Stability against breakup of charges (+6, −2, −1, −3) of masses (2, 2, 1, 1)

Four point charges move in continuous three-dimensional space, with H = Σ pᵢ²/2mᵢ + Σᵢ<ⱼ qᵢqⱼ/rᵢⱼ and ħ = 1. Particles 1 to 4 have charges +6, −2, −1, −3 and masses 2, 2, 1, 1. E is the bottom of the spectrum, at zero total momentum. Labels such as 12 name groups of particles. Is there a bound state, and by how much?

All bounds are rounded outwards (lower ones down, upper ones up). Percentages come from the printed numbers and, except the first trial function's, are rounded down.

By the HVZ theorem the continuum starts at the lowest breakup into two fragments. A trial energy proves binding only against lower bounds on those. A fragment with no attraction counts as 0, and a pair with attraction −g/r and ν = 1/mᵢ + 1/mⱼ has −g²/(2ν). Triples are bounded below by a verified local energy (Barta) or by their pairs. Upper bounds come from Gaussians or from their own breakups. Rounded outwards:
12: g = 12, ν = 1, energy −72
13: g = 6, ν = 1.5, energy −12
14: g = 18, ν = 1.5, energy −108
123: [−78.592, −78.460], at least 8.9% below its pair 12
124: [−141.095, −140.799], at least 30% below its pair 14
134: [−111.834, −111.590], at least 3.3% below its pair 14

The breakups are:
fragments | their charges | energy
124 + 3 | +1, −1 | [−141.095, −140.799]
134 + 2 | +2, −2 | [−111.834, −111.590]
14 + 23 | +3, −3 | −108
123 + 4 | +3, −3 | [−78.592, −78.460]
12 + 34 | +4, −4 | −72
13 + 24 | +5, −5 | −12
234 + 1 | −6, +6 | 0
The lowest is 124 + 3. If the lowest breakup has oppositely charged fragments, their 1/r tail binds them. Here every breakup is of that type. So the system is bound whatever a trial function gives.

A first trial function is exp(−Σ aᵢⱼrᵢⱼ²), with a₁₂ = 25, a₁₃ = 0.13, a₁₄ = 34 and the rest zero. Its kinetic energy is (3/2)Σaν ≈ (3/2)(25 × 1 + 0.13 × 1.5 + 34 × 1.5) ≈ 114.3. Each ⟨1/r⟩ is √(8/(πΩ)), where Ω is the pair's resistance in a network of conductances aᵢⱼ: Ω₁₂ = 0.04000, Ω₁₃ = 7.692, Ω₁₄ = 0.02941, Ω₂₃ = 7.732, Ω₂₄ = 0.06941, Ω₃₄ = 7.722. The potential energy is −12 × 7.979 − 6 × 0.5754 − 18 × 9.305 + 2 × 0.5739 + 6 × 6.057 + 3 × 0.5743 ≈ −227.5. The total, about −113.2, is 20% short of −141.095.

Sums of such Gaussians, with every aᵢⱼ locally optimized as a random search adds terms, under a growing cap on their widths, give in ball arithmetic the upper bounds U. Margins are relative, and rounded down.
Gaussians | U | margin below −141.095 | below −140.799 (no proof) | seconds
1 | −114.6 | −18.8% | −18.7% | 0.02
3 | −135.3 | −4.11% | −3.91% | 0.08
8 | −140.2 | −0.635% | −0.426% | 0.3
20 | −141.106 | 0.00779% | 0.218% | 1
60 | −141.244 | 0.105% | 0.316% | 2.8
200 | −141.261 | 0.117% | 0.328% | 12

U first passes −141.095 with 20 Gaussians. The system is bound, by at least 0.166. A separate splitting of H into triples gives E ≥ −141.92, so the binding energy is at most 1.13.

In the last trial state (⟨1/r⟩ is rounded so as to raise the energy, and ⟨r⟩ is uncertified):
pairs | qᵢqⱼ | ⟨1/r⟩ | ⟨r⟩ | ⟨r⟩ of the pair alone
12 | −12 | 10.249 | 0.152 | 0.125
13 | −6 | 0.95440 | 1.63 | 0.375
14 | −18 | 10.979 | 0.140 | 0.125
23 | +2 | 0.93767 | 1.64 | –
24 | +6 | 6.5241 | 0.204 | –
34 | +3 | 0.93644 | 1.64 | –